Carrying a lower bound's operators from one geometry to the next: 8 electrons in 6 orbitals of ketene with its C2–O bond stretched to 1.75 Å

Ketene (C₂H₂O, SMILES C=C=O, with its heavy atoms numbered from the left), with its C2–O bond stretched from 1.16 to 1.75 Å. It lies in the yz plane. Bond lengths in Å: C1–C2 1.29. We keep 8 electrons in 6 atom-centred combinations of RHF/6-31G orbitals, and freeze the other 14. They are 1 = s(O), 2 = py(O), 3 = px(O), 4 = px(C1), 5 = px(C2), 6 = py(C2).

Let a_p and b_p remove an up and a down electron from orbital p, and E_pq = a_p†a_q + b_p†b_q. Then H = Σ h_pq E_pq + ½ Σ (pq|rs) (E_pq E_rs − δ_qr E_ps) is defined by these rounded integrals, with h_pq = h_qp and (pq|rs) = (qp|rs) = (rs|pq). Any others are set to zero. That can drop small repulsion integrals, apart from their mean field, which we add to h. With that and the rounding, this H is only a model of the active space. Energies are in millihartree.
h11 = −4983, h22 = −4321, h33 = −4338, h44 = −1800, h55 = −2458, h66 = −2405, h26 = −4, h34 = −14, h35 = −19, h45 = −123
(11|11) = 803, (11|22) = 756, (11|33) = 760, (11|44) = 165, (11|55) = 274, (11|66) = 271, (22|22) = 778, (22|33) = 704, (22|44) = 168, (22|55) = 279, (22|66) = 279, (33|33) = 786, (33|44) = 168, (33|55) = 281, (33|66) = 275, (44|44) = 615, (44|55) = 336, (44|66) = 339, (55|55) = 637, (55|66) = 557, (66|66) = 607
(12|12) = 152, (13|13) = 153, (23|23) = 39, (26|26) = 2, (45|45) = 5, (46|46) = 2, (56|56) = 32
(11|26) = −12, (11|34) = 6, (11|35) = −9, (11|45) = −5, (22|26) = −11, (22|34) = 5, (22|35) = −6, (22|45) = −5, (33|26) = −10, (33|34) = 6, (33|35) = −8, (33|45) = −6, (44|26) = −7, (44|34) = 4, (44|35) = −5, (44|45) = −10, (55|26) = −9, (55|35) = −7, (55|45) = −9, (66|26) = −10, (66|35) = −6, (66|45) = −10
(12|16) = −5, (13|14) = 2, (13|15) = −4, (23|56) = 2

E₀ is the lowest energy of this finite-basis H for 8 electrons with total spin 0. ⟨H⟩ is linear in the moments γ_pq = ⟨E_pq⟩ and Γ(pq|rs) = ⟨E_pq E_rs⟩ − δ_qr γ_ps, the spin-free one- and two-electron reduced density matrices (RDMs). As H is real, we can take the state to be real, with γ_pq = γ_qp and Γ(pq|rs) = Γ(rs|pq) = Γ(qp|sr). Minimizing ⟨H⟩ over all values of the moments that meet a chosen set of necessary conditions is a semidefinite program, and gives a lower bound (the variational 2-RDM method, or bootstrap).

Our operators are the excitations E_pq, the triplet excitations M_pq = √6 b_p†a_q, the singlet pairs S_pq = b_q a_p + b_p a_q, the triplet pairs T_pq = √6 a_q a_p, the hole pairs S† and T†, and c_p = √2 a_p and c†. The square roots only clear fractions. Averaging a state over all directions of its spin leaves γ and Γ unchanged, so we always do so, for trial states too. Then γ and Γ determine the averages of our operators' products. Normal ordering gives
⟨E_pq†E_rs⟩ = δ_pr γ_qs + Γ(qp|rs)
⟨M_pq†M_rs⟩ = 3δ_pr γ_qs − Γ(qp|rs) − 2Γ(qs|rp)

The N-representability conditions that we impose are:
- Sum rules, two for the number of electrons and one for the total spin: Σ γ_pp = 8, Σ_r Γ(pq|rr) = 7γ_pq and Σ_r Γ(pr|rq) = −2γ_pq.
- Box bounds: 0 ≤ γ_pp ≤ 2, 0 ≤ Γ(pp|qq) ≤ 4, and any other γ is within ±1 and Γ within ±2.
- ⟨A†A⟩ ≥ 0 for each single operator A above.
- The square O†O has ⟨O†O⟩ ≥ 0 for every real combination O of the operators in a chosen basis, so that their moment matrix ⟨A†B⟩ is positive semidefinite. It has a block for each type of operator, and the constant 1 counts as type E. Complete blocks give the P (S, T), Q (S†, T†) and G (E, M) conditions.

This H is small enough to diagonalize, so we do that first. To make a trial state, we take the main kets of the exact lowest state, and optimize and round their amplitudes. This trial state, which we don't normalize, gives an upper bound. In its kets, pq creates the singlet pair a_p†b_q† + a_q†b_p†, and pp creates a_p†b_p†.
ψ = 50|11 22 33 45⟩ + 35|11 22 33 44⟩ + 31|11 22 33 55⟩ + 14|11 26 33 45⟩ + 11|11 26 33 44⟩ − 10|11 22 34 55⟩ + 8|11 22 35 44⟩ + 8|11 26 33 55⟩ − 2|11 22 33 66⟩ − |11 26 34 55⟩ + |11 26 35 44⟩ + |11 33 44 66⟩ + |11 33 45 66⟩
Its energy is U ≈ −18243.563, and its correlation energy, counted from the determinant of its most occupied natural orbitals, is 33. The orbitals hold 2.00, 1.87, 1.96, 1.06, 0.98 and 0.14 electrons, each rounded separately. By the gap we mean U minus the lower bound, and by a gain or loss a rise or fall of the lower bound. We also solve with complete blocks beforehand, and use that bound and E₀ to judge our progress and decide when to stop.

We start from 30 operators, and add 26 by a quick search that, after each solve, takes the candidate with the highest estimated gain per operator. That gives this basis:
Complete blocks: T, T†
Block E: E23, E24, E64, E65
Block M: M12, M13, M14, M15, M16, M21, M24, M25, M31
Block S: S44, S45, S55, S66
Block S†: S11†, S22†, S26†, S33†, S34†, S35†, S44†, S45†, S55†
The bound is then −18282.4.

At each step we look for single operators or small groups that would rule out the current minimizer, and shortlist them, mainly by cheap estimates that use ψ. We try each candidate by solving again, and keep the one that raises the bound most per operator. Those that we show or work through are picked afterwards: the winner, and a sample that favours large gains and violations. Choices are made before rounding, and ties or very near ties are broken arbitrarily. Gains, losses and computed bounds follow from the rounded gaps, so a very small gain or loss shows as zero. Moments, matrix entries, weights and other diagnostics are each rounded from unrounded values, so they can disagree in the last digits, or show as zero when small. Numbers are computed in floating point unless they are called proved. Proved bounds are rounded outwards, and the windows between them come from the printed numbers, as do percentages. By the minimizer we mean the optimal moments, taken near their analytic centre if they aren't unique.

The dual solution is a certificate: it writes ⟨H⟩ as the bound plus nonnegative terms, such as weighted squares. A term's slack is its value in ψ, so the slacks add up to the gap and show where the bound, or ψ, falls short. In a tight certificate, an operator's square can therefore have a large weight only if the operator nearly annihilates ψ. A certificate's split into squares isn't unique, so squares that we quote in different places can come from different splits. If a square averages to −v at the minimizer, forcing it up to zero should raise the bound by about kv²/2, where k is its stiffness. A new operator often gains more than that, since it allows other squares too. One extra solve gives the stiffness of every square: 1/k = gᵀ(∇²Φ)⁻¹g, where g is the gradient of that average with respect to the independent moments, and Φ = −μ Σ log det is the interior-point solver's barrier, summed over the blocks and scalar inequalities, at the central path's point with μ = gap/200.

Step 1. The gap is 38.8. We try 29 candidates, and show 8.
Slack in each block or other part of the certificate, leaving out any that rounds to zero: box bounds 7.6, single operators 5.0, E 1.6, S 7.4, S† 2.6, T† 14.6.
Terms with most slack, taking at most one from each block: the square of T56† − 0.86 T25† + 0.83 T36† + 0.62 T24† + … with weight 24 has 9; the square of S55 − 0.59 S45 + 0.57 S66 + 0.51 S44 with weight 23 has 5; the square of S56 with weight 71 has 4.3.
The off-diagonal moments that lower the minimizer's energy most, relative to ψ, are Γ(26|66) = 1.41 (0.01 in ψ; coefficient −20 in ⟨H⟩, counting every term with this moment), Γ(26|33) = 1.47 (0.96 in ψ; coefficient −20 in ⟨H⟩), Γ(11|26) = 1.23 (0.97 in ψ; coefficient −24 in ⟨H⟩) and Γ(56|56) = −0.21 (−0.01 in ψ; coefficient 32 in ⟨H⟩).
add | lowest eigenvector of the enlarged matrix | eigenvalue −v | eigenvector's square in ψ | k | kv²/2 | gain
E25 | 0.8 E25 + 0.6 E65 + 0.1 E23 − 0.09 E64 + … | −1.7 | 0.12 | 3.8 | 5.5 | 4.0
M36 | 0.8 M36 − 0.5 M25 + 0.3 M24 | −0.30 | 0.011 | 8.4 | 0.4 | 0.5
M65 | 0.7 M25 − 0.6 M65 − 0.3 M24 | −3.3 | 1.4 | 1.7 | 9.3 | 3.8
S22 | 0.8 S66 + 0.6 S22 + 0.1 S45 + 0.07 S44 + … | −2.6 | 1.2 | 6.2 | 21 | 3.9
S22, S26 | 0.7 S66 − 0.5 S26 + 0.5 S22 + 0.2 S45 + … | −4.5 | 0.37 | 0.47 | 4.8 | 5.8
S34 | 0.7 S44 − 0.5 S45 + 0.5 S34 + 0.1 S55 + … | −0.35 | 0.15 | 13 | 0.8 | 5.8
S25†, S56† | 0.7 S25† + 0.7 S56† | −3.4 | 0.22 | 3.7 | 21 | 3.6
S66† | 0.7 S22† + 0.6 S66† − 0.3 S26† + 0.2 S45† + … | −3.1 | 1.5 | 1.9 | 9.1 | 10.1
We keep S66†, which puts a singlet pair into py(C2). The new certificate has S66† in the square of S45† + 0.94 S55† + 0.7 S44† + 0.21 S22† + 0.07 S66† + …, with weight 33, and its cross terms with S66† supply all of the coefficient 2 of Γ(26|26) in ⟨H⟩.

Step 2. The gap is 28.67. We try 27 candidates, and show 9.
Slack by part: box bounds 3.4, single operators 4.4, E 1.5, S 3.8, S† 2.8, T† 12.8.
Terms with most slack: the square of T25† − T36† − 0.91 T56† − 0.63 T24† + … with weight 24 has 8; the square of S56 with weight 66 has 4.0; 1.9(2 + Γ(25|56)) has 3.3.
Off the diagonal, the energy is lowered most by Γ(26|33) = 2 (0.96 in ψ; coefficient −20 in ⟨H⟩), Γ(26|66) = 0.88 (0.01 in ψ; coefficient −20 in ⟨H⟩) and Γ(11|26) = 1.21 (0.97 in ψ; coefficient −24 in ⟨H⟩).
add | eigenvector | −v | in ψ | k | kv²/2 | gain
E25 | 0.8 E25 + 0.6 E65 + 0.1 E23 − 0.09 E64 + … | −1.7 | 0.12 | 2.9 | 4.2 | 3.92
E42 | 0.7 E65 − 0.6 E64 − 0.4 E42 + 0.1 E23 + … | −0.15 | 0.19 | 7.3 | 0.08 | 0.15
E46 | 0.7 E24 + 0.7 E46 + 0.2 E23 + 0.1 E64 + … | −0.14 | 0.037 | 18 | 0.18 | 0.20
M46 | 0.6 M25 + 0.6 M46 − 0.5 M24 | −0.90 | 0.078 | 0.34 | 0.14 | 0.12
M52, M56 | 0.8 M56 − 0.6 M52 + 0.2 M24 − 0.1 M25 | −4.8 | 0.50 | 1.2 | 14 | 3.38
M65 | 0.7 M25 − 0.6 M65 − 0.3 M24 | −3.4 | 1.4 | 1.6 | 9.2 | 3.80
S34 | 0.7 S44 − 0.5 S45 + 0.5 S34 + 0.1 S55 + … | −0.35 | 0.15 | 15 | 0.92 | 5.90
S35 | 0.6 S55 − 0.5 S35 − 0.5 S45 + 0.2 S44 + … | −0.68 | 0.18 | 4.5 | 1.0 | 4.41
S25†, S56† | 0.7 S25† + 0.7 S56† | −3.5 | 0.21 | 3.6 | 22 | 3.63
We keep S34, which takes a singlet pair from px(O) and px(C1).

In tables, O combines the new operators, and perhaps some already in the basis, so that its square has a negative average at the minimizer.

Step 3, showing only what we keep:
step | gap | add | O | ⟨O†O⟩ | in ψ | gain
3 | 22.77 | M65 | M25 − 0.8 M65 | −4.9 | 3.0 | 4.00

Step 4. The gap is 18.77. We try 29 candidates, and show 7.
Terms with most slack: the square of T25† − 0.68 T56† − 0.67 T24† − 0.55 T36† + … with weight 29 has 7.4; the square of S56 with weight 79 has 4.8.
Off the diagonal, the energy is lowered most by γ45 = 0.95 (0.90 in ψ; coefficient −246 in ⟨H⟩), Γ(11|26) = 1.33 (0.97 in ψ; coefficient −24 in ⟨H⟩), Γ(26|66) = 0.22 (0.01 in ψ; coefficient −20 in ⟨H⟩) and Γ(22|26) = 0.67 (0.48 in ψ; coefficient −22 in ⟨H⟩).
Gains from some candidates: E25 → 0.00; E36 and E46 → 0.71; M34 and M66 → 0.26; M46 → 0.01; M52 → 0.01; S26 → 0.01; S35 → 0.77.
A larger group can help where its members can't. So when progress is slow, we may also add many of a block's operators at once, and repeatedly drop those that the certificate needs least. Of the groups along the way that are small enough for one step (never over 14) and keep over 15% of the gain that the pruning starts with, we take the one that gains most per operator. Blocks that are hardly violated or lack fewer than four operators are left out. A dash means that the operators added gain too little to be worth pruning, or that pruning left no such group.
block | lowest eigenvalue if complete | missing operators | gain from all | group left by pruning | its gain | per operator
E | −0.64 | 33 | 16.23 | E22, E44, E45, E54, E55 | 8.89 | 1.78
M | −1.6 | 26 | 11.15 | M45, M55 | 4.68 | 2.34
S | −0.80 | 16 | 8.12 | S24, S46 | 3.96 | 1.98
S† | −0.82 | 11 | 4.40 | S46†, S56† | 2.40 | 1.20
We keep M45 and M55.

Steps 5 to 19, showing only what we keep:
step | gap | add | O | ⟨O†O⟩ | in ψ | gain
5 | 14.09 | E22, E26, E55 | E26 − 0.7 E22 + 0.6 E55 | −0.25 | 0.15 | 5.41
6 | 8.68 | M26 | M26 + 0.4 M45 | −0.17 | 0.13 | 0.98
7 | 7.70 | M54 | M26 − 0.8 M54 + 0.5 M55 | −0.54 | 0.053 | 0.76
8 | 6.94 | M66 | M26 + 0.9 M66 | −5.4 | 0.28 | 0.77
9 | 6.17 | E66 | E26 − 0.4 E22 + 0.2 E55 + 0.2 E66 | −0.0093 | 0.011 | 0.67
10 | 5.50 | E54 | E26 + 0.6 E55 − 0.5 E22 − 0.25 E54 | −0.013 | 0.028 | 0.44
11 | 5.06 | S35 | S66 − 0.6 S35 + 0.5 S34 | −0.27 | 0.10 | 0.29
12 | 4.77 | M44 | M54 − 0.9 M26 + 0.7 M44 | −0.044 | 0.0045 | 0.37
13 | 4.40 | M35 | M26 − M35 | −1.2 | 0.07 | 0.36
14 | 4.04 | E34 | E26 − E34 − 0.4 E22 | −0.10 | 0.044 | 0.26
15 | 3.78 | M34 | M26 − 0.9 M34 − 0.25 M54 | −0.021 | 0.011 | 0.24
16 | 3.54 | M43 | M35 − M45 − 0.6 M54 + 0.2 M43 | −0.034 | 0.0078 | 0.34
17 | 3.20 | M62 | M34 − 0.9 M66 + 0.3 M62 − 0.2 M44 | −0.050 | 0.031 | 0.25
18 | 2.947 | S23†, S46† | S23† + 0.1 S46† | −0.0035 | 0.0055 | 0.302
19 | 2.645 | E44, E45 | E55 + 0.9 E26 − 0.6 E22 + 0.6 E45 − 0.5 E44 − 0.4 E54 | −0.046 | 0.0094 | 0.543

With 24 operators added, the gap is 2.102. We stop here, and accept this gap against the 0.853 that complete blocks would leave. We try removing each operator in turn, and drop 21 that add little. We keep these, with a gap of 2.117:
Complete blocks: T†
Block E: E22, E26, E34, E44, E45, E54, E55, E66
Block M: M12, M13, M14, M15, M16, M24, M25, M26, M34, M35, M43, M44, M45, M54, M55, M62, M65, M66
Block S: S34, S35, S44, S45, S55, S66
Block S†: all but S12†, S13†, S14†, S15†, S16†, S24†, S25†, S36† and S56†

The sum-of-squares certificate for the conditions that we chose, rounded to rational numbers and verified in exact arithmetic, proves E₀ ≥ −18245.680. These are some of its main squares:
weight | operator | slack
57 | S44† + 0.67 S45† + 0.49 S35† + 0.27 S55† + … | 0.20
53 | E44 − 0.74 E55 − 0.64 E45 + 0.61 E54 + … | 0.19
28 | S44 − 0.73 S45 + 0.15 S34 − 0.07 S66 + … | 0.10
16 | M54 + 0.88 M44 − 0.36 M34 + 0.34 M66 + … | 0.06
The operator S45† + S55† puts an electron into the bonding combination of px(C1) and px(C2), φ4 + φ5 (where φ_p is orbital p), which already holds 1.92 electrons. So its square averages to only 0.11 in ψ, against 1.3 for S45† alone.
The operator E44 − E45 takes an electron from the antibonding combination of px(C1) and px(C2), φ4 − φ5, which holds only 0.12 electrons. So its square averages to only 0.24 in ψ, against 1.4 for E44 alone.
The operator S44 − S45 takes an electron from the antibonding combination of px(C1) and px(C2), φ4 − φ5, which holds only 0.12 electrons. So its square averages to only 0.14 in ψ, against 0.74 for S44 alone.

With the trial state, we have proved −18245.680 ≤ E₀ ≤ −18243.562, a window of 2.118, or 6.4% of ψ's correlation energy. Our earlier diagonalization gave E₀ ≈ −18244.153, so the lower bound is off by 1.527 and the upper by 0.591.

The next geometry: 8 electrons in 6 orbitals of ketene with its C2–O bond stretched to 1.30 Å. The orbitals are now 1 = sp(O), 2 = py(O), 3 = px(O), 4 = px(C1), 5 = px(C2), 6 = py(C2). We number each geometry's orbitals to match the last as well as we can, by their names, integrals and mean-field density, and carry each operator over by those numbers. H now has these integrals:
h11 = −4699, h22 = −4299, h33 = −4316, h44 = −1996, h55 = −2886, h66 = −2831, h26 = −74, h34 = −22, h35 = −99, h45 = −108
(11|11) = 867, (11|22) = 750, (11|33) = 753, (11|44) = 181, (11|55) = 313, (11|66) = 311, (22|22) = 801, (22|33) = 723, (22|44) = 197, (22|55) = 346, (22|66) = 351, (33|33) = 807, (33|44) = 195, (33|55) = 352, (33|66) = 343, (44|44) = 607, (44|55) = 339, (44|66) = 339, (55|55) = 654, (55|66) = 572, (66|66) = 625
(12|12) = 129, (13|13) = 130, (15|15) = 3, (16|16) = 3, (23|23) = 40, (26|26) = 5, (35|35) = 3, (45|45) = 5, (46|46) = 2, (56|56) = 33
(11|26) = −21, (11|34) = 11, (11|35) = −15, (11|45) = −8, (22|26) = −16, (22|34) = 10, (22|35) = −8, (22|45) = −9, (33|26) = −14, (33|34) = 11, (33|35) = −9, (33|45) = −9, (44|26) = −11, (44|34) = 9, (44|35) = −7, (44|45) = −9, (55|26) = −9, (55|35) = −4, (55|45) = −10, (66|26) = −9, (66|34) = 2, (66|35) = −4, (66|45) = −11
(12|16) = −10, (13|14) = 3, (13|15) = −9, (23|56) = 3, (26|35) = 3

As before, we first diagonalize H, solve with complete blocks, and make a trial state:
ψ = 100|11 22 33 45⟩ + 91|11 26 33 45⟩ + 81|11 22 33 44⟩ + 74|11 26 33 44⟩ − 60|11 22 34 55⟩ + 57|11 22 33 55⟩ + 52|11 22 35 44⟩ + 48|11 26 33 55⟩ + 32|11 33 45 66⟩ − 28|11 26 34 55⟩ + 28|11 33 44 66⟩ + 27|11 26 35 44⟩ + 17|11 33 55 66⟩ + 16|11 22 44 55⟩ − 6|11 34 55 66⟩ + 6|11 35 44 66⟩ + 5|11 24 33 56⟩ + 5|11 26 44 55⟩ + 3|11 22 34 66⟩ − 3|22 33 44 66⟩ − 3|22 33 45 66⟩ + 2|11 23 44 56⟩ − 2|22 33 44 55⟩ − 2|22 33 55 66⟩
Its energy is U ≈ −17867.262, and its correlation energy, counted from the determinant of its most occupied natural orbitals, is 68. The orbitals hold 2.00, 1.40, 1.81, 1.19, 1.01 and 0.60 electrons, each rounded separately.

With the same 59 operators, the bound is −17911.8 and the gap is 44.5. This is what removing some of them would lose, for the last H and for this one:
operator | loss before | loss now
E54 | 1.42 | 9.3
M35 | 8.01 | 43.7
M55 | 0.292 | 10.4
S45† | 0.88 | 11.7
S46† | 0.323 | 3.2
T16† | 0.597 | 17.5
T34† | 0.263 | 7.8

Steps 1 to 4, showing only what we keep:
step | gap | add | O | ⟨O†O⟩ | in ψ | gain
1 | 44.5 | E33 | E66 − 0.8 E33 + 0.7 E26 | −0.30 | 0.11 | 18.3
2 | 26.17 | E62 | E66 − 0.8 E33 + 0.6 E44 − 0.5 E62 + 0.4 E54 | −0.062 | 0.21 | 9.25
3 | 16.92 | S36† | S23† + 0.5 S36† | −0.073 | 0.0033 | 3.80
4 | 13.12 | E35 | E35 − 0.6 E33 − 0.6 E34 + 0.6 E66 | −0.10 | 0.048 | 2.31

Step 5. The gap is 10.81. We try 30 candidates, and show 9.
Slack by part: E 3.1, M 3.0, S 1.2, S† 2.4, T† 1.1.
Terms with most slack: the square of E66 + 0.86 E26 − 0.7 E22 − 0.61 E33 + … with weight 85 has 2.3; the square of M44 + 0.92 M54 − 0.73 M26 − 0.63 M45 + … with weight 12 has 1.5.
(a) The minimizer has Γ(33|66) = 1.18 (1.14 in ψ) and Γ(33|33) = 1.55 (1.62 in ψ). For A = E66, B = E26, C = E33 and D = E53,
⟨A†A⟩ = γ66 + Γ(66|66) = 0.698
⟨A†B⟩ = Γ(26|66) = 0.1896, ⟨B†B⟩ = γ66 + Γ(26|62) = 1.132
⟨A†C⟩ = Γ(33|66) = 1.1766, ⟨B†C⟩ = Γ(26|33) = 1.494, ⟨C†C⟩ = γ33 + Γ(33|33) = 3.318
⟨A†D⟩ = Γ(35|66) = 0.273, ⟨B†D⟩ = Γ(26|35) = 0.322, ⟨C†D⟩ = Γ(33|35) = 0.431, ⟨D†D⟩ = γ33 + Γ(35|53) = 1.08
So O = A + 0.8B − 0.7C − 0.2D has ⟨O†O⟩ = −0.017, against 0.030 in ψ.
Adding E53 would give the enlarged matrix the lowest eigenvalue −0.058, whose eigenvector's square has stiffness 930, which suggests a gain of 1.6. It gains 4.20.
(b) The minimizer has Γ(24|65) = −0.16 (0.00 in ψ; coefficient 0 in ⟨H⟩) and Γ(24|64) = 0.10 (0.00 in ψ; coefficient 0 in ⟨H⟩). For A = M25, B = M46 and C = M24,
⟨A†A⟩ = 3γ55 − 2Γ(22|55) − Γ(25|52) = 0.71
⟨A†B⟩ = −2Γ(24|65) − Γ(25|64) = 0.49, ⟨B†B⟩ = 3γ66 − 2Γ(44|66) − Γ(46|64) = 0.68
⟨A†C⟩ = 3γ45 − 2Γ(22|45) − Γ(24|52) = 0.80, ⟨B†C⟩ = −3Γ(24|64) = −0.29, ⟨C†C⟩ = 3γ44 − 2Γ(22|44) − Γ(24|42) = 1.15
So O = A − 0.8B − 0.7C has ⟨O†O⟩ = −0.52, against 0.71 in ψ.
Adding M46 would give eigenvalue −0.27 and stiffness 7.3, so we expect 0.27. It gains 0.24.
Gains from other candidates: M22 → 0.56; M23 → 0.79; M42 and M56 → 0.39; M52 and M56 → 0.43; M56 → 0.28; S26 → 1.07; S25† → 4.14.
We keep E53, which moves an electron from px(O) to px(C2).

Step 6. The gap is 6.61. We try 29 candidates, and show 11.
Slack by part: E 1.2, M 2.1, S 1.1, S† 1.6, T† 0.6.
Terms with most slack: the square of M55 − 0.86 M54 + 0.8 M45 + 0.61 M35 + … with weight 15 has 1.1; the square of E33 − 0.98 E35 − 0.9 E55 − 0.76 E66 + … with weight 61 has 0.8; the square of S55 + 0.63 S66 − 0.45 S35 − 0.38 S45 + … with weight 7.1 has 0.8.
(a) The minimizer has Γ(25|46) = −0.41 (−0.37 in ψ; coefficient 0 in ⟨H⟩) and Γ(44|55) = 0.947 (0.930 in ψ). For A = M54, B = M55, C = M26 and D = M53,
⟨A†A⟩ = 3γ44 − 2Γ(44|55) − Γ(45|54) = 1.333
⟨A†B⟩ = 3γ45 − 3Γ(45|55) = 1.320, ⟨B†B⟩ = 3γ55 − 3Γ(55|55) = 1.883
⟨A†C⟩ = −2Γ(25|46) − Γ(26|45) = 0.118, ⟨B†C⟩ = −2Γ(25|56) − Γ(26|55) = 0.084, ⟨C†C⟩ = 3γ66 − 2Γ(22|66) − Γ(26|62) = 0.21
⟨A†D⟩ = 3γ34 − 2Γ(34|55) − Γ(35|54) = −0.636, ⟨B†D⟩ = 3γ35 − 3Γ(35|55) = 0.517, ⟨C†D⟩ = −2Γ(25|36) − Γ(26|35) = 0.109, ⟨D†D⟩ = 3γ33 − 2Γ(33|55) − Γ(35|53) = 2.69
So O = A − 0.8B − 0.4C + 0.4D has ⟨O†O⟩ = −0.025, against 0.066 in ψ.
Adding M53 would give eigenvalue −0.053 and stiffness 590, so we expect 0.83. It gains 1.44.
(b) The minimizer has Γ(25|65) = 0.15 (0.00 in ψ; coefficient 0 in ⟨H⟩) and Γ(25|25) = −0.07 (0.00 in ψ; coefficient 0 in ⟨H⟩). For A = M56, B = M25 and C = M52,
⟨A†A⟩ = 3γ66 − 2Γ(55|66) − Γ(56|65) = 1.12
⟨A†B⟩ = −3Γ(25|65) = −0.45, ⟨B†B⟩ = 3γ55 − 2Γ(22|55) − Γ(25|52) = 0.72
⟨A†C⟩ = 3γ26 − Γ(25|56) − 2Γ(26|55) = 1.29, ⟨B†C⟩ = −3Γ(25|25) = 0.21, ⟨C†C⟩ = 3γ22 − 2Γ(22|55) − Γ(25|52) = 1.90
So O = A + 0.7B − 0.7C has ⟨O†O⟩ = −0.24, against 0.52 in ψ.
Adding M52 and M56 would give eigenvalue −0.47 and stiffness 3.0, so we expect 0.33. They gain 0.23, and separately they gain 0.00 and 0.16.
Gains from other candidates: E43 → 0.47; M23, M52 and M56 → 0.30; M32 and M56 → 0.26; M33 → 0.90; M46 → 0.12; S22 → 0.47; S22 and S26 → 0.93; S26 → 0.89; S56† → 0.68.
We keep M53, which moves an electron from px(O) to px(C2) and flips its spin. The operator M53 + 1.1 M43 puts an electron into the bonding combination of px(C2) and px(C1), φ5 + 1.1φ4, which already holds 1.94 electrons. So its square averages to only 0.38 in ψ, against 2.7 for M53 alone. The new certificate has M53 in the square of M55 + 0.85 M45 − 0.7 M54 − 0.43 M53 − 0.36 M43 + …, with weight 19, and its cross terms with M53 supply −50 of the coefficient −198 of γ35 in ⟨H⟩.

Step 7. The gap is 5.17. We try 27 candidates, and show 6.
Off the diagonal, the energy is lowered most by Γ(56|56) = −0.07 (−0.01 in ψ; coefficient 33 in ⟨H⟩), Γ(56|65) = −0.37 (−0.31 in ψ; coefficient 33 in ⟨H⟩) and γ35 = 0.422 (0.414 in ψ; coefficient −198 in ⟨H⟩).
add | eigenvector | −v | in ψ | k | kv²/2 | gain
M36 | 0.7 M36 − 0.6 M25 + 0.4 M24 − 0.1 M65 | −0.17 | 0.089 | 22 | 0.32 | 0.23
M46 | 0.8 M25 − 0.4 M46 − 0.3 M24 + 0.3 M65 | −0.14 | 0.18 | 10 | 0.10 | 0.10
M52, M56 | 0.6 M56 + 0.5 M25 − 0.5 M24 − 0.4 M52 + … | −0.49 | 0.15 | 3.2 | 0.38 | 0.22
S26 | 0.5 S66 + 0.5 S55 − 0.4 S45 − 0.4 S26 + … | −0.24 | 0.067 | 21 | 0.60 | 0.88
S24† | 0.8 S23† − 0.6 S24† − 0.2 S46† + 0.03 S36† | −0.024 | 0.0041 | 1200 | 0.35 | 0.38
S25† | 0.9 S23† + 0.4 S25† − 0.1 S36† − 0.06 S46† | −0.014 | 0.0009 | 2700 | 0.26 | 0.48
We keep S26, which takes a singlet pair from py(O) and py(C2). To see why S66 and S26 go together, note that S66|11 33 45 66⟩ = S26|11 26 33 45⟩. These kets have amplitudes 32 and 91 in ψ, so they cancel in S66 − 0.35 S26. Its square averages to 0.0044 in ψ, against 0.13 for S66 alone. The new certificate has S26 in the square of S66 − 0.35 S26 + 0.32 S55 − 0.18 S44 + …, with weight 13.

Step 8. The gap is 4.29. We try 23 candidates, and show 10.
Terms with most slack: the square of E33 − 0.99 E66 − 0.96 E55 − 0.77 E26 + … with weight 63 has 0.6; the square of M45 − 0.79 M66 + 0.72 M34 + 0.7 M55 + … with weight 10 has 0.5.
add | eigenvector | −v | in ψ | k | kv²/2 | gain
E43 | 0.6 E44 + 0.4 E26 − 0.3 E22 + 0.2 E43 + … | −0.0069 | 0.0021 | 6200 | 0.15 | 0.17
M11 | 0.7 M11 − 0.5 M34 − 0.4 M26 + 0.1 M35 + … | −0.0039 | 0.0065 | 3100 | 0.02 | 0.05
M22 | 0.5 M22 − 0.5 M35 − 0.5 M26 + 0.4 M66 + … | −0.015 | 0.010 | 690 | 0.08 | 0.19
M23, M36, M46 | 0.7 M36 − 0.5 M25 + 0.3 M24 − 0.3 M46 + … | −0.052 | 0.032 | 82 | 0.11 | 0.14
M36, M42, M46 | 0.6 M46 − 0.6 M36 + 0.5 M25 − 0.2 M24 + … | −0.065 | 0.036 | 81 | 0.17 | 0.21
M36, M46 | 0.8 M36 − 0.5 M25 − 0.3 M46 + 0.2 M24 + … | −0.040 | 0.034 | 130 | 0.10 | 0.12
S33 | 0.7 S66 + 0.4 S55 − 0.3 S35 + 0.1 S33 + … | −0.013 | 0.013 | 280 | 0.02 | 0.17
S24† | 0.8 S23† − 0.6 S24† − 0.2 S46† + … | −0.021 | 0.0037 | 1300 | 0.29 | 0.28
S25† | 0.9 S23† + 0.4 S25† − 0.3 S36† + … | −0.015 | 0.0009 | 2500 | 0.28 | 0.54
S25†, S56† | 0.7 S23† + 0.5 S56† + 0.4 S25† + 0.2 S46† + … | −0.025 | 0.0077 | 1100 | 0.34 | 1.29
We keep S25† and S56†. The operator S56† + 1.1 S46† puts an electron into the bonding combination of px(C2) and px(C1), φ5 + 1.1φ4, which already holds 1.94 electrons. So its square averages to only 0.087 in ψ, against 0.64 for S56† alone. The new certificate has S56† in the square of S36† + 0.63 S56† + 0.38 S23† + 0.25 S46† + …, with weight 44, and its cross terms with S56† supply −56 of the coefficient −198 of γ35 in ⟨H⟩.

With 9 operators added, the gap is 3.00. We stop here, and accept this gap against the 1.629 that complete blocks would leave. We try removing each operator in turn, and drop M12, M16, M24, M25 and M65, which add little. The gap is then 3.00.

The sum-of-squares certificate for the conditions that we chose, rounded to rational numbers and verified in exact arithmetic, proves E₀ ≥ −17870.27. These are some of its main squares:
weight | operator | slack
127 | S44† + 0.28 S45† − 0.25 S55† + 0.2 S35† + … | 0.10
75 | E22 − 0.94 E26 − 0.89 E66 − 0.77 E55 + … | 0.37
59 | T36† + 0.47 T25† + 0.18 T56† − 0.18 T24† + … | 0.08
38 | M54 + 0.77 M44 − 0.56 M45 − 0.36 M55 + … | 0.26
Note that S44†|11 26 33 55⟩ = −S45†|11 26 33 45⟩. These kets have amplitudes 48 and 91 in ψ, so they cancel in S44† + 0.53 S45†. Its square averages to 0.0008 in ψ, against 0.33 for S44† alone.

With the trial state, we have proved −17870.27 ≤ E₀ ≤ −17867.26, a window of 3.01, or 4.4% of ψ's correlation energy. Our earlier diagonalization gave E₀ ≈ −17867.49, so the lower bound is off by 2.78 and the upper by 0.23.

The next geometry: 8 electrons in 6 orbitals of ketene. H now has these integrals:
h11 = −4644, h22 = −4388, h33 = −4392, h44 = −2053, h55 = −3029, h66 = −2978, h26 = −125, h34 = −24, h35 = −149, h45 = −100
(11|11) = 886, (11|22) = 756, (11|33) = 756, (11|44) = 188, (11|55) = 333, (11|66) = 332, (22|22) = 828, (22|33) = 743, (22|44) = 207, (22|55) = 372, (22|66) = 379, (33|33) = 827, (33|44) = 205, (33|55) = 380, (33|66) = 370, (44|44) = 599, (44|55) = 341, (44|66) = 340, (55|55) = 665, (55|66) = 584, (66|66) = 642
(12|12) = 115, (13|13) = 115, (15|15) = 4, (16|16) = 4, (23|23) = 42, (26|26) = 6, (35|35) = 4, (45|45) = 6, (46|46) = 2, (56|56) = 34
(11|26) = −22, (11|34) = 12, (11|35) = −17, (11|45) = −9, (22|26) = −16, (22|34) = 12, (22|35) = −8, (22|45) = −11, (33|26) = −14, (33|34) = 13, (33|35) = −9, (33|45) = −11, (44|26) = −11, (44|34) = 10, (44|35) = −7, (44|45) = −9, (55|26) = −6, (55|45) = −12, (66|26) = −6, (66|34) = 2, (66|45) = −12
(12|16) = −11, (13|14) = 3, (13|15) = −10, (23|56) = 4, (26|35) = 3

As before, we first diagonalize H, solve with complete blocks, and make a trial state:
ψ = 50|11 22 33 45⟩ + 47|11 22 33 44⟩ + 47|11 26 33 45⟩ + 44|11 26 33 44⟩ − 36|11 22 34 55⟩ + 35|11 22 35 44⟩ + 26|11 22 33 55⟩ + 23|11 26 33 55⟩ + 21|11 33 45 66⟩ + 20|11 26 35 44⟩ + 20|11 33 44 66⟩ − 19|11 26 34 55⟩ + 14|11 22 44 55⟩ + 10|11 33 55 66⟩ − 6|11 34 55 66⟩ + 6|11 35 44 66⟩ + 5|11 26 44 55⟩ + 2|11 24 33 56⟩ − 2|22 33 44 66⟩ − 2|22 33 45 66⟩
Its energy is U ≈ −18030.835, and its correlation energy, counted from the determinant of its most occupied natural orbitals, is 66. The orbitals hold 2.00, 1.37, 1.72, 1.29, 0.99 and 0.63 electrons.

With the same 63 operators, the bound is −18034.98 and the gap is 4.14. This is what removing some of them would lose, for the last H and for this one:
operator | loss before | loss now
E22 | 11.71 | 15.50
E44 | 5.39 | 6.05
E66 | 14.83 | 18.45
S66 | 7.01 | 6.66
T13† | 1.20 | 0.92
T24† | 0.68 | 0.69

We add nothing here, and accept this gap against the 2.626 that complete blocks would leave. We try removing each operator in turn, but drop none.

The sum-of-squares certificate for the conditions that we chose, rounded to rational numbers and verified in exact arithmetic, proves E₀ ≥ −18034.98. These are some of its main squares:
weight | operator | slack
145 | S44† + 0.27 S45† − 0.19 S55† + 0.14 S35† + … | 0.05
94 | E66 + 0.89 E26 − 0.81 E22 − 0.7 E33 + … | 0.61
64 | T36† + 0.57 T25† + 0.19 T56† − 0.19 T24† + … | 0.18
33 | M54 + 0.91 M44 − 0.58 M45 + 0.35 M43 + … | 0.19

With the trial state, we have proved −18034.98 ≤ E₀ ≤ −18030.83, a window of 4.15, or 6.3% of ψ's correlation energy. Our earlier diagonalization gave E₀ ≈ −18031.81, so the lower bound is off by 3.17 and the upper by 0.98.

Here is a summary, with the gap that each H has if we give it the final basis, or complete blocks:
C2–O in Å | gap at first | added | dropped | kept | gap then | with the final basis | with complete blocks
1.75 | 38.8 | 24 | 21 | 59 | 2.117 | 1.452 | 0.853
1.3 | 44.5 | 9 | 5 | 63 | 3.00 | 3.00 | 1.629
1.16 | 4.14 | 0 | 0 | 63 | 4.14 | 4.14 | 2.626